He⁺ in a hard sphere with a cubic field and an axial octupole

In atomic units and without spin, H = ½p² − 2/r − 0.1(x⁴ + y⁴ + z⁴ − 3x²y² − 3y²z² − 3z²x²) + 0.4(2z³ − 3x²z − 3y²z) in the continuum ball r < 2, with ψ = 0 at its wall. Enclose E, the lowest level with L_z ≡ 1 mod 4. Levels are counted within that sector.

Bounds are rounded outwards (lower ones and floors down, upper ones up). Gaps come from the printed numbers.

Split off U = −0.1(x⁴ + y⁴ + z⁴ − 3x²y² − 3y²z² − 3z²x²) + 0.4(2z³ − 3x²z − 3y²z), which is at least −1.6 − 6.4 = −8 in the ball. The rest separates, and local energies bound its first levels:
level | orbital (m) | at least | with U = −8
1 | 2p (1) | 0.574 | −7.426
2 | 3d (1) | 2.485 | −5.515
3 | 4f (−3) | 4.572 | −3.428
4 | 4f (1) | 4.572 | −3.428
5 | 3p (1) | 5.046 | −2.954
6 | 5g (−3) | 6.919 | −1.081
7 | 5g (1) | 6.919 | −1.081
8 | 4d (1) | 8.273 | 0.273
9 | 6h (−3) | 9.547 | 1.547
10 | 6h (1) | 9.547 | 1.547
11 | 6h (5) | 9.547 | 1.547
12 | 5f (−3) | 11.689 | 3.689

Try f = r(2 − r)Y(1, 1), where Y(ℓ, m) are normalized spherical harmonics with Condon–Shortley signs.
  (x⁴ + y⁴ + z⁴ − 3x²y² − 3y²z² − 3z²x²)Y(1, 1) = r⁴[−(√14/21)Y(3, 1) − (√210/63)Y(3, −3) + (5√462/462)Y(5, 5) + (√55/33)Y(5, 1) + (√2310/1386)Y(5, −3)], and ⟨r⁴⟩ = 112/33.
  (2z³ − 3x²z − 3y²z)Y(1, 1) = r³[−(6√5/35)Y(2, 1) + (2√30/21)Y(4, 1)], and ⟨r³⟩ = 7/3.
With ⟨½p²⟩ = 21/8 and ⟨1/r⟩ = 7/8, E ≤ 2.625 − 1.75 ≤ 0.875, and the variance is 3.297. Temple's bound E ≥ ⟨H⟩ − variance/(ρ − ⟨H⟩) needs a floor ρ under level 2 but above ⟨H⟩, and −5.515 is too low.

To raise it, replace U by sU − 8(1 − s), so that every level rises with s. A floor ρ for one level then stays valid at larger s. There, each negative root of (H − ρ)v = μ(H − ρ)²v in a basis gives a floor ρ + 1/μ for one of the levels below (Lehmann). With 308 polynomials, and each s chosen beforehand from their Ritz values:
s | floor used | new floors, from level 1 | seconds, given the matrices
0.25 | 3.689 for level 12 | −5.431, −3.503, −1.457, −1.430, −0.962, 0.906, 0.949, 2.276, 3.512, 3.537, 3.574 | 0.04
0.35 | 3.512 for level 9 | −4.636, −2.700, −0.675, −0.636, −0.170, 1.702, 1.763, 3.069 | 0.03
0.5 | 3.069 for level 8 | −3.446, −1.498, 0.492, 0.551, 1.013, 2.897, 2.984 | 0.04
0.7 | 2.897 for level 6 | −1.865, 0.101, 2.038, 2.124, 2.582 | 0.03
0.75 | 2.582 for level 5 | −1.471, 0.500, 2.423, 2.516 | 0.03
0.95 | 2.423 for level 3 | 0.103, 2.092 | 0.03
With ρ = 2.092 as the floor for level 2, the single function f gives about 0.8750 − 3.297/1.217, so E ≥ −1.9. Four orthogonal functions, each normalized, do better:
function | row of H | row of H² | coefficient
r(2 − r)Y(1, 1) | 0.875, 1.259, −0.403, 0.584 | 4.063, 15.478, −2.478, 6.420 | 30
r(2 − r)(r − 5/4)Y(1, 1) | 1.259, 5.925, −0.312, 0.582 | 15.478, 72.811, −4.914, 12.419 | −6
r²(2 − r)Y(2, 1) | −0.403, −0.312, 3.090, −0.029 | −2.478, −4.914, 19.959, −0.394 | 1
r⁴(2 − r)Y(4, 1) | 0.584, 0.582, −0.029, 8.396 | 6.420, 12.419, −0.394, 128.177 | −1
That mixture has ⟨H⟩ ≈ 510.612/938 ≈ 0.544, ⟨H²⟩ ≈ 528.856/938 ≈ 0.564 and variance 0.268, so 0.37 ≤ E ≤ 0.55.

Lehmann's lower bound is Temple's for the best mixture. Here it and Ritz's upper bound use polynomials in r, x, y and z that vanish at the wall, and Δ ≈ 1.99 is the distance to level 2.
degree | functions | Lehmann from 2.092 | Ritz | gap/Δ | seconds, given the matrices
2 | 1 | −1.9 | 0.9 | 1.4 | 0.003
3 | 3 | 0.33 | 0.54 | 0.11 | 0.003
4 | 7 | 0.39 | 0.53 | 0.070 | 0.004
5 | 13 | 0.435 | 0.503 | 0.034 | 0.004
6 | 22 | 0.4913 | 0.4965 | 0.0026 | 0.003
8 | 50 | 0.4948 | 0.4961 | 6.5e-4 | 0.008
10 | 95 | 0.495962 | 0.495977 | 7.5e-6 | 0.01
12 | 161 | 0.4959747 | 0.4959762 | 7.5e-7 | 0.02
The first floor, −5.515, is below E itself.

The best function has ⟨x⁴ + y⁴ + z⁴ − 3x²y² − 3y²z² − 3z²x²⟩ ≈ 0.0398 (f has 0) and ⟨2z³ − 3x²z − 3y²z⟩ ≈ −0.376 (f has 0), and its largest weights are 0.9738 on Y(1, 1), 0.0209 on Y(2, 1), 0.0047 on Y(4, 1), 3.2e-4 on Y(3, −3) and 2.0e-4 on Y(3, 1) (uncertified).

Scaling the applied fields:
factor | steps in s | level 2's floor before | after | lower | upper
0.1 | 1 | 1.685 | 2.491 | 0.57330 | 0.57331
0.3 | 2 | 0.085 | 2.378 | 0.56693 | 0.56694
0.7 | 5 | −3.115 | 2.501 | 0.53553 | 0.53554
1 | 6 | −5.515 | 2.092 | 0.49597 | 0.49598
At factor 1.3 no bound was found.